13 repelling beads joined by 20 springs

Classical beads a to m move in a plane. Each of the springs ab, bc, bd, be, cd, ce, cg, de, dg, ef, gh, gl, hi, hk, hl, ij, ik, il, kl, km has the energy r²/2, and each of the 78 pairs of beads adds 1/r², r being their distance. Springs can cross. Enclose the lowest energy E₀.

Bounds are rounded outwards (lower ones down, upper ones up), the best c down, and energies in other dimensions up. Unless stated otherwise, gaps come from the printed bounds, and shares of the gap are rounded so that they add up.

For any w > 0, 1/r² ≥ m(w) − wr²/2 with m = √(2w), and equality at w = 2/r⁴. Giving each pair a weight w leaves Σ m(w) plus a quadratic form in the positions, with the matrix Ω = L − L(w), where L is the springs' graph Laplacian and L(w) that of the weights. So Ω ⪰ 0 proves E₀ ≥ Σ m(w).

Equal weights. The degrees are 1, 4, 4, 4, 4, 1, 4, 4, 4, 1, 4, 4, 1, and det(λ − L) = λ(λ − 5)²(λ² − 6λ + 4)²(λ³ − 7λ² + 10λ − 2)(λ³ − 11λ² + 34λ − 26). Its lowest nonzero root, 0.23844, must cover the eigenvalue 13w of L(w), so w = 0.01834 (rounded down) and E₀ ≥ 14.93.

Paths. There are 20, 20, 14, 12, 8, 4 pairs at graph distances D = 1, 2, 3, 4, 5, 6. Try w = c/D⁴. By Cauchy–Schwarz a pair's r² is at most D times the sum of r² along a shortest path, so it loads each spring there by c/D³, shared equally among such paths. The loads, divided by c, are
cg dg gh gl: 1 + 3/8 + 5/27 + 6/64 + 4/125 + 2/216 = 1.6952
ab ef ij km: 1 + 3/8 + 2/27 + 2/64 + 2/125 + 2/216 = 1.5056
bc bd ce de hi hk il kl: 1 + (3/2)/8 + (3/2)/27 + 2/64 + 2/125 + 1/216 = 1.2949
be ik: 1 + 2/8 + 1/27 = 1.287
cd hl: 1
Loads up to 1 keep Ω ⪰ 0, so c ≈ 0.5899. The unrounded c gives m ≈ 1.0862, 0.2715, 0.1207, 0.0679, 0.0434, 0.0302 and E₀ ≥ 30.12. Testing Ω directly allows c = 0.6497, for 31.61.

Free weights. E is convex in the Gram matrix of the beads, so its minimum in 12 dimensions is easy to find, and its unrounded distances give the best w, here rounded down.
pairs | D | r | w | m | r in 2D
ab ef ij km | 1 | 1.340 | 0.62 | 1.1136 | 1.34
bc bd ce de hi hk il kl | 1 | 1.292 | 0.718 | 1.1983 | 1.14–1.57
be ik | 1 | 1.249 | 0.821 | 1.2814 | 1.16
cd hl | 1 | 1.086 | 1.44 | 1.6971 | 1.01
cg dg gh gl | 1 | 1.423 | 0.487 | 0.9869 | 1.40
ac ad cf df hj hm jl lm | 2 | 2.543 | 0.0477 | 0.3089 | 2.31–2.91
ae bf im jk | 2 | 2.427 | 0.0576 | 0.3394 | 2.32
bg eg gi gk | 2 | 2.391 | 0.0612 | 0.3499 | 2.51
ch cl dh dl | 2 | 2.741 | 0.0354 | 0.2661 | 2.62–2.81
af jm | 3 | 3.276 | 0.0173 | 0.1860 | 3.10
ag fg gj gm | 3 | 3.581 | 0.0121 | 0.1556 | 3.71
bh bl ci ck di dk eh el | 3 | 3.717 | 0.0104 | 0.1442 | 3.76–3.91
ah al cj cm dj dm fh fl | 4 | 4.820 | 0.0037 | 0.0860 | 4.80–5.12
bi bk ei ek | 4 | 4.699 | 0.0041 | 0.0906 | 4.89–5.03
ai ak bj bm ej em fi fk | 5 | 5.765 | 0.00181 | 0.0602 | 5.90–6.20
aj am fj fm | 6 | 6.777 | 0.000948 | 0.0435 | 6.75–7.43
Ω has the diagonal 0.185, 0.972, 0.443, 0.443, 0.972, 0.185, 1.759, 0.443, 0.972, 0.185, 0.972, 0.443, 0.185, and exact elimination finds only the positive pivots 0.185, 0.190, 0.252, 0.005, 0.430, 0.002, 0.309, 0.08, 0.588, 0.003, 0.02, 0.001. So E₀ ≥ 34.09. Weights of 14 digits (0.02 s) give 34.11, and with the best of 150 descents in 2D,
34.11 ≤ E₀ ≤ 34.82.

Relative to the upper bound, the gap is 57% with equal weights, 13% with paths, 9.2% with the best c and 2.0% with free weights. The relaxed optimum spans 5 dimensions (numerically), with Σx² = 68.8, 6.15, 6.15, 0.589, 0.589 along its principal axes. The trial has Σx² = 76.4, 11.9. Of the gap, from unrounded values, 1.7% is the quadratic form Ω, and the tangents lose 98.3%, led by the rows of bc (74.1%), ac (9.6%) and cd (5.5%). The best energies found in 1D (56.00) and in 3D (34.12) obey the same bound.